The anatomy of a DQG certificate for MgH₃⁻ with Mg–H at 2.2 Å, (6e, 7o)

The model geometry is planar D3h, with these bond lengths in Å: each Mg–H 1.81. From there Mg–H1, Mg–H2 and Mg–H3 are set to 2.2 Å, the pieces moving rigidly. H is the Coulomb Hamiltonian of 6 electrons in the 7 natural orbitals of a ¹A₁ CASSCF/cc-pVDZ solution, with 5 inner orbitals (3 a₁, 1 b₁, 1 b₂) kept full. This finite model is defined by its integrals in double precision, and its lower bounds say nothing about the continuum.

Orbitals (C2v labels; main atomic weights; outer means beyond the valence shells):
1 (a₁): σ(Mg–H); Mg 3s 46%, H2/H3 1s 38%
2 (b₂): σ(Mg–H2, Mg–H3); H2/H3 1s 85%, Mg 3p 14%
3 (a₁): σ(Mg–H1); H1 1s 59%, H2/H3 1s 27%
4 (a₁): σ*(Mg–H); Mg 3s 52%, H2/H3 1s 31%
5 (b₂): σ*(Mg–H2, Mg–H3); Mg 3p 75%, H2/H3 1s 15%, non-valence 10%
6 (a₁): σ*(Mg–H1); Mg 3p 75%, H1 1s 10%, non-valence 10%
7 (b₁): outer H1 p

The determinant Φ with occupations |2220000⟩ lies at −201.2652 hartree. E is H's lowest singlet eigenvalue, in millihartree (mEh) from there, and −E will be called the correlation energy. Which spin and symmetry blocks of the D, Q and G conditions carry the lower bound, and which squares hold its slack?

Energy bounds are rounded outwards (lower ones down, upper ones up). The gaps and percentages that follow come from the printed numbers, except the channels' shares in Φ and Ψ, which are rounded to add up to 100%.

⟨H⟩ is linear in the one- and two-electron density matrices (the moments), so its minimum under conditions that every state obeys is a lower bound, here certified in interval arithmetic. The minimizing moments are called the optimum. With annihilators a, occupations n = a†a and their total N, ⟨B†B⟩ ≥ 0 for any linear combination B of monomials aa (D), a†a† (Q) or a†a (G). For aaa (T1) or a†aa (T2), the three-electron terms cancel in ⟨B†B + BB†⟩ ≥ 0. T2′ is ⟨B†B + CC†⟩ ≥ 0, where C is of type a†aa and B adds single annihilators to it. The moments are spin-invariant, and obey the sum rules ⟨X(N − 6)⟩ = ⟨XS_z⟩ = 0 for X = 1 or a†a. So the 6 electrons form 6 singlet and 9 triplet pairs, and the 8 holes 10 and 18. The singlet operators are P(p,q) = (a_p↑a_q↓ + a_q↑a_p↓)/√2, P(p,p) = a_p↑a_p↓ and C(p,q) = (a†_p↑a_q↑ + a†_p↓a_q↓)/√2, and the triplets are represented by R(p,q) = a_p↑a_q↑ and M(p,q) = a†_p↑a_q↓. Each condition thus splits into a singlet and a triplet channel, which are matrices with a row for each operator.

Full CI (152 ¹A₁ functions) gives a state Ψ with the leading weights |2220000⟩ 0.935, |1121100⟩ 0.0098, |1211010⟩ 0.0082, |2022000⟩ 0.0074, |2202000⟩ 0.0063, |2111100⟩ 0.0062 and occupations 1.966, 1.951, 1.950, 0.067, 0.032, 0.031, 0.003. Ψ proves E ≤ −57.8302 and is numerically exact, so a lower bound's gap to that is its own slack. DQG gives E ≥ −58.775 in 0.2 s, a gap of 0.9448 mEh, or 1.6% of the correlation energy.

The multipliers found write H − L = Σ w B†B, with L the bound and w ≥ 0 in mEh, up to the sum rules and the spin average. So in Φ the squares add up to −L = 58.775 mEh. These are the largest, with the leading terms of each normalized B (all such details are uncertified).
block | terms of B that annihilate Φ | its other terms | w | ⟨B†B⟩ in Φ | product
G triplet B₂ | 0.62 M(1,5) − 0.45 M(2,4) − 0.44 M(2,6) + … | 0.11 M(4,2) − 0.07 M(5,1) + 0.04 M(5,3) + 0.04 M(6,2) | 342 | 0.020 | 6.84
G triplet A₁ | 0.71 M(2,5) − 0.48 M(1,6) − 0.33 M(1,4) + … | −0.09 M(4,3) − 0.08 M(5,2) + 0.05 M(4,1) + 0.05 M(6,1) − 0.01 M(6,3) | 348 | 0.019 | 6.61
G triplet A₁ | 0.76 M(3,6) − 0.37 M(1,4) + 0.35 M(1,6) + … | −0.09 M(6,3) + 0.06 M(4,1) + 0.06 M(4,3) − 0.04 M(5,2) − 0.04 M(6,1) | 366 | 0.018 | 6.59
D singlet A₁ | 0.54 P(5,5) + 0.48 P(4,4) − 0.43 P(2,5) + … | 0.10 P(2,2) + 0.06 P(1,1) − 0.04 P(1,3) + 0.04 P(3,3) | 264 | 0.017 | 4.49
That is 42% of the sum.

In Ψ they add up to the gap, and the bound would be exact if every B annihilated Ψ. These are the largest there.
block | terms of B that annihilate Φ | its other terms | w | ⟨B†B⟩ in Ψ | product
G triplet B₂ | 0.62 M(1,5) − 0.45 M(2,4) − 0.44 M(2,6) + … | 0.11 M(4,2) − 0.07 M(5,1) + 0.04 M(5,3) + 0.04 M(6,2) | 342 | 0.00027 | 0.0923
G triplet A₁ | 0.71 M(2,5) − 0.48 M(1,6) − 0.33 M(1,4) + … | −0.09 M(4,3) − 0.08 M(5,2) + 0.05 M(4,1) + 0.05 M(6,1) − 0.01 M(6,3) | 348 | 0.00023 | 0.0800
G triplet A₁ | 0.76 M(3,6) − 0.37 M(1,4) + 0.35 M(1,6) + … | −0.09 M(6,3) + 0.06 M(4,1) + 0.06 M(4,3) − 0.04 M(5,2) − 0.04 M(6,1) | 366 | 0.00021 | 0.0769
G triplet A₁ | 0.53 M(6,6) − 0.49 M(4,6) − 0.38 M(3,3) + … | −0.02 M(4,3) + 0.02 M(6,3) + 0.02 M(6,1) + … | 263 | 0.00020 | 0.0526
That is 32% of the sum.

Each channel's share of those two sums, over all its squares before rounding, and the bound without it:
channel | rows | in Φ | in Ψ | E ≥ without it | factor on the gap
D singlet | 28 | 28% | 24% | −61.26 | ×3.63
D triplet | 21 | < 1% | 7% | −58.877 | ×1.11
Q singlet | 28 | 17% | 13% | −59.207 | ×1.46
Q triplet | 21 | < 1% | < 1% | −58.775 | ×1.00
G singlet | 49 | 20% | 17% | −64.66 | ×7.23
G triplet | 49 | 35% | 39% | −60.50 | ×2.83

Without the G singlet, the optimum violates G, for example on orbitals 1 [σ(Mg–H)], 2 [σ(Mg–H2, Mg–H3)], 4 [σ*(Mg–H)] and 5 [σ*(Mg–H2, Mg–H3)]. Take B₁ = a†₅↑a₂↑, B₂ = a†₅↓a₂↓ and B₃ = a†₁↑a₄↑.
rounded mean of | Ψ | optimum
B₁†B₁ = n₂↑(1−n₅↑) = n₂↑ − n₂↑n₅↑ | 0.968 | 0.971
B₂†B₂ = n₂↓(1−n₅↓) = n₂↓ − n₂↓n₅↓ | 0.968 | 0.971
B₃†B₃ = (1−n₁↑)n₄↑ = n₄↑ − n₁↑n₄↑ | 0.009 | 0.014
B₁†B₂ = a†₂↑a₅↑a†₅↓a₂↓ = −a†₂↑a†₅↓a₅↑a₂↓ | 0.000 | 0.000
B₁†B₃ = a†₂↑a₅↑a†₁↑a₄↑ = a†₁↑a†₂↑a₅↑a₄↑ | 0.004 | 0.123
B₂†B₃ = a†₂↓a₅↓a†₁↑a₄↑ = a†₁↑a†₂↓a₅↓a₄↑ | 0.052 | 0.127
For B = B₁ + B₂ − 6B₃, the last column gives ⟨B†B⟩ = 0.971 + 0.971 + 36×0.014 + 2×0.000 − 12×0.123 − 12×0.127 = −0.554, against 1.588 in Ψ.

Without the D singlet, the optimum violates D, for example on orbitals 3 [σ(Mg–H1)], 4 [σ*(Mg–H)] and 7 [outer H1 p]. Take B₁ = a₃↓a₃↑, B₂ = a₄↓a₄↑ and B₃ = a₇↓a₇↑.
rounded mean of | Ψ | optimum
B₁†B₁ = n₃↑n₃↓ | 0.966 | 0.968
B₂†B₂ = n₄↑n₄↓ | 0.018 | 0.014
B₃†B₃ = n₇↑n₇↓ | 0.001 | 0.000
B₁†B₂ = a†₃↑a†₃↓a₄↓a₄↑ | −0.078 | −0.092
B₁†B₃ = a†₃↑a†₃↓a₇↓a₇↑ | −0.026 | −0.040
B₂†B₃ = a†₄↑a†₄↓a₇↓a₇↑ | 0.003 | −0.007
For B = B₁ + 4B₂ + 6B₃, the last column gives ⟨B†B⟩ = 0.968 + 16×0.014 + 36×0.000 − 8×0.092 − 12×0.040 − 48×0.007 = −0.360, against 0.498 in Ψ.

Without the G triplet, the optimum violates G, for example on orbitals 2 [σ(Mg–H2, Mg–H3)], 3 [σ(Mg–H1)], 5 [σ*(Mg–H2, Mg–H3)] and 6 [σ*(Mg–H1)]. Take B₁ = a†₆↑a₃↓, B₂ = a†₃↑a₆↓ and B₃ = a†₂↑a₅↓.
rounded mean of | Ψ | optimum
B₁†B₁ = n₃↓(1−n₆↑) = n₃↓ − n₃↓n₆↑ | 0.9686 | 0.9677
B₂†B₂ = (1−n₃↑)n₆↓ = n₆↓ − n₃↑n₆↓ | 0.0090 | 0.0092
B₃†B₃ = (1−n₂↑)n₅↓ = n₅↓ − n₂↑n₅↓ | 0.0088 | 0.0082
B₁†B₂ = a†₃↓a₆↑a†₃↑a₆↓ = −a†₃↑a†₃↓a₆↓a₆↑ | 0.0632 | 0.0783
B₁†B₃ = a†₃↓a₆↑a†₂↑a₅↓ = a†₂↑a†₃↓a₆↑a₅↓ | 0.0196 | 0.0567
B₂†B₃ = a†₆↓a₃↑a†₂↑a₅↓ = −a†₂↑a†₆↓a₅↓a₃↑ | 0.0023 | −0.0020
For B = B₁ − 6B₂ − 5B₃, the last column gives ⟨B†B⟩ = 0.9677 + 36×0.0092 + 25×0.0082 − 12×0.0783 − 10×0.0567 − 60×0.0020 = −0.1227, against 0.6962 in Ψ.

Without the Q singlet, the optimum violates Q, for example on orbitals 2 [σ(Mg–H2, Mg–H3)], 3 [σ(Mg–H1)] and 4 [σ*(Mg–H)]. Take B₁ = a†₄↑a†₄↓, B₂ = a†₃↑a†₃↓ and B₃ = a†₂↑a†₂↓.
rounded mean of | Ψ | optimum
B₁†B₁ = (1−n₄↑)(1−n₄↓) = 1 − n₄↑ − n₄↓ + n₄↑n₄↓ | 0.951 | 0.947
B₂†B₂ = (1−n₃↑)(1−n₃↓) = 1 − n₃↑ − n₃↓ + n₃↑n₃↓ | 0.015 | 0.011
B₃†B₃ = (1−n₂↑)(1−n₂↓) = 1 − n₂↑ − n₂↓ + n₂↑n₂↓ | 0.015 | 0.011
B₁†B₂ = a₄↓a₄↑a†₃↑a†₃↓ = a†₃↑a†₃↓a₄↓a₄↑ | −0.078 | −0.077
B₁†B₃ = a₄↓a₄↑a†₂↑a†₂↓ = a†₂↑a†₂↓a₄↓a₄↑ | −0.085 | −0.086
B₂†B₃ = a₃↓a₃↑a†₂↑a†₂↓ = a†₂↑a†₂↓a₃↓a₃↑ | 0.006 | −0.011
For B = B₁ + 4B₂ + 4B₃, the last column gives ⟨B†B⟩ = 0.947 + 16×0.011 + 16×0.011 − 8×0.077 − 8×0.086 − 32×0.011 = −0.357, against 0.319 in Ψ.

Without the D triplet, the optimum violates D, for example on orbitals 1 [σ(Mg–H)], 2 [σ(Mg–H2, Mg–H3)], 3 [σ(Mg–H1)], 4 [σ*(Mg–H)], 5 [σ*(Mg–H2, Mg–H3)] and 6 [σ*(Mg–H1)]. Take B₁ = a₄↑a₁↑, B₂ = a₅↑a₂↑ and B₃ = a₆↑a₃↑.
rounded mean of | Ψ | optimum
B₁†B₁ = n₁↑n₄↑ | 0.0245 | 0.0253
B₂†B₂ = n₂↑n₅↑ | 0.0070 | 0.0045
B₃†B₃ = n₃↑n₆↑ | 0.0063 | 0.0035
B₁†B₂ = a†₁↑a†₄↑a₅↑a₂↑ | 0.0073 | 0.0073
B₁†B₃ = a†₁↑a†₄↑a₆↑a₃↑ | 0.0065 | 0.0069
B₂†B₃ = a†₂↑a†₅↑a₆↑a₃↑ | −0.0027 | −0.0009
For B = B₁ − 2B₂ − 2B₃, the last column gives ⟨B†B⟩ = 0.0253 + 4×0.0045 + 4×0.0035 − 4×0.0073 − 4×0.0069 − 8×0.0009 = −0.0067, against 0.0009 in Ψ.

Dropping a single symmetry block of G gives these lower bounds, and factors on the gap.
symmetry | rows | singlet | triplet
A₁ | 21 | −64.20 (×6.74) | −60.26 (×2.57)
A₂ | 4 | −58.775 (×1.00) | −58.775 (×1.00)
B₁ | 8 | −58.780 (×1.01) | −58.775 (×1.00)
B₂ | 16 | −59.524 (×1.79) | −59.416 (×1.68)

Adding three-index channels to DQG, one at a time:
added | rows | E ≥ | gap closed | seconds
T1 doublet | 112 | −58.0159 | 80% | 0.4
T1 quartet | 35 | −58.494 | 30% | 0.2
T2′ doublet | 350 | −57.8380 | 99.2% | 1.3
T2′ quartet | 147 | −58.0135 | 81% | 0.4
all four | 644 | −57.8379 | 99.2% | 1.9